Handy–Bessis bounds for the potential 0.5/r⁴ + 4/r³ − 4r + r² (three dimensions, ℓ = 0)

A particle in three dimensions has H = ½p² + V(r), with V = 0.5/r⁴ + 4/r³ − 4r + r² and ħ = m = 1. Its angular momentum is ℓ = 0. Bound the lowest level of this sector, E₀.

Bounds, including derived ones, are rounded outwards (lower ones down, upper ones up). Widths come from the printed numbers.

The reduced radial function u obeys −0.5u″ + Uu = Eu, with U = V, and vanishes at the origin faster than any power. The lowest state has no node, so μₜ = ∫rᵗu dr are the moments of a positive measure. For a test function h, (H − E)h = R with
  R = −0.5h″ + (r² − 4r + 4r⁻³ + 0.5r⁻⁴ − E)h.
At E = E₀, ∫Ru dr = 0. Taking h = rᵗ for any integer t gives
  μₜ₊₂ − 4μₜ₊₁ − Eμₜ − 0.5t(t − 1)μₜ₋₂ + 4μₜ₋₃ + 0.5μₜ₋₄ = 0
With μ₀ = 1, in terms of E, μ₁, μ₋₁, μ₂, μ₋₂ and μ₃,
  μ₋₄ = 2E + 8μ₁ − 16Eμ₁ − 66μ₂ + 64μ₋₂ + 16μ₃
  μ₋₅ = 8 − 16E − 66μ₁ + 132Eμ₁ + 2Eμ₋₁ + 544μ₂ − 528μ₋₂ − 132μ₃
  μ₋₃ = 2Eμ₁ + 8μ₂ − 8μ₋₂ − 2μ₃
  μ₋₆ = −66 + 140E + 576μ₁ − 1152Eμ₁ + 8μ₋₁ − 16Eμ₋₁ − 4748μ₂ + 4608μ₋₂ + 2Eμ₋₂ + 1152μ₃

Their Hankel matrix must be positive, also when weighted by r. Where that fails, some h has R > 0, which the integral above forbids at E₀. At E = −3,
  h = r³ − 11r² + 42.6r − 71.26 + 59.7r⁻¹ − 24r⁻² + 4r⁻³
  h″ = 6r − 22 + 119.4r⁻³ − 144r⁻⁴ + 48r⁻⁵
  R = r⁵ − 15r⁴ + 89.6r³ − 274.66r² + 469.54r − 461.58 + 235.6r⁻¹ + 76.9r⁻² − 311.44r⁻³ + 275.17r⁻⁴ − 90.15r⁻⁵ + 4r⁻⁶ + 2r⁻⁷
R is positive for r > 0, with minimum 0.016 at r ≈ 2.30. As h > 0 too, the local energy E + R/h exceeds E, and E₀ > −3 (Barta).
At E = −1.8,
  h = r⁴ − 18r³ + 124r² − 411r + 700.9 − 655r⁻¹ + 340r⁻² − 90r⁻³ + 10r⁻⁴
  h″ = 12r² − 108r + 248 − 1310r⁻³ + 2040r⁻⁴ − 1080r⁻⁵ + 200r⁻⁶
  R = r⁶ − 22r⁵ + 197.8r⁴ − 939.4r³ + 2562.1r² − 4140.4r + 4026.12 − 2142r⁻¹ − 600r⁻² + 3051.1r⁻³ − 3271.55r⁻⁴ + 1572.5r⁻⁵ − 290r⁻⁶ − 5r⁻⁷ + 5r⁻⁸
R is positive for r > 0, with minimum 0.096 at r ≈ 1.52. Here h changes sign at r ≈ 1.23 and 3.79. Kept only where h < 0, so that hR < 0, the test function is a trial state of energy below E, so E₀ < −1.8.
The table has the best bounds found as more moments are used, each with an exactly checked h. Diagonalization guides the search for E. The interval's width is relative to the first excitation energy in this sector, E₁ − E₀ ≈ 1.84.

moments | matrix size | E₀ | width | seconds
r⁻⁴ to r² | 4 | ≥ −3.57 | — | 0.02
r⁻⁵ to r³ | 5 | ≥ −3.57 | — | 0.02
r⁻⁶ to r⁴ | 6 | ≥ −3.38 | — | 0.03
r⁻⁷ to r⁵ | 7 | [−2.95, 8.05] | 6.0 | 0.05
r⁻⁸ to r⁶ | 8 | [−2.95, −2.05] | 0.49 | 0.04
r⁻⁹ to r⁷ | 9 | [−2.89, −2.52] | 0.20 | 0.05
r⁻¹¹ to r⁹ | 11 | [−2.710, −2.60] | 0.060 | 0.07
r⁻¹³ to r¹¹ | 13 | [−2.677, −2.655] | 0.012 | 0.1
r⁻¹⁵ to r¹³ | 15 | [−2.6709, −2.6661] | 0.0026 | 0.2
r⁻¹⁷ to r¹⁵ | 17 | [−2.66760, −2.6664] | 6.5×10⁻⁴ | 0.3
r⁻²¹ to r¹⁹ | 21 | [−2.667368, −2.667329] | 2.1×10⁻⁵ | 0.5

With moments from r⁻¹¹ to r⁹: without the matrix weighted by r, only E₀ ≥ −3.08 is found.

Let E* be the lowest level for ℓ = 1. With test functions h,
  R = −0.5h″ + (r² − 4r + r⁻² + 4r⁻³ + 0.5r⁻⁴ − E)h
  μₜ₊₂ − 4μₜ₊₁ − Eμₜ − 0.5(t + 1)(t − 2)μₜ₋₂ + 4μₜ₋₃ + 0.5μₜ₋₄ = 0
  μ₋₄ = 2E + 8μ₁ − 16Eμ₁ + 16μ₋₁ − 66μ₂ + 62μ₋₂ + 16μ₃
  μ₋₅ = 8 − 16E − 66μ₁ + 128Eμ₁ − 128μ₋₁ + 2Eμ₋₁ + 528μ₂ − 496μ₋₂ − 128μ₃
  μ₋₃ = 2Eμ₁ − 2μ₋₁ + 8μ₂ − 8μ₋₂ − 2μ₃
At E = −2.9,
  h = r³ − 11r² + 44r − 80.56 + 78.6r⁻¹ − 40r⁻² + 10r⁻³
  h″ = 6r − 22 + 157.2r⁻³ − 240r⁻⁴ + 120r⁻⁵
  R = r⁵ − 15r⁴ + 90.9r³ − 288.46r² + 526.44r − 584.024 + 398.44r⁻¹ − 66.06r⁻² − 271.24r⁻³ + 354.12r⁻⁴ − 170.7r⁻⁵ + 20r⁻⁶ + 5r⁻⁷
R is positive for r > 0, with minimum 0.023 at r ≈ 2.30. Also h > 0, so E* > −2.9.
Moments from r⁻²¹ to r¹⁹ put E* in [−2.464397, −2.464352], and E* − E₀ in [0.202932, 0.203016].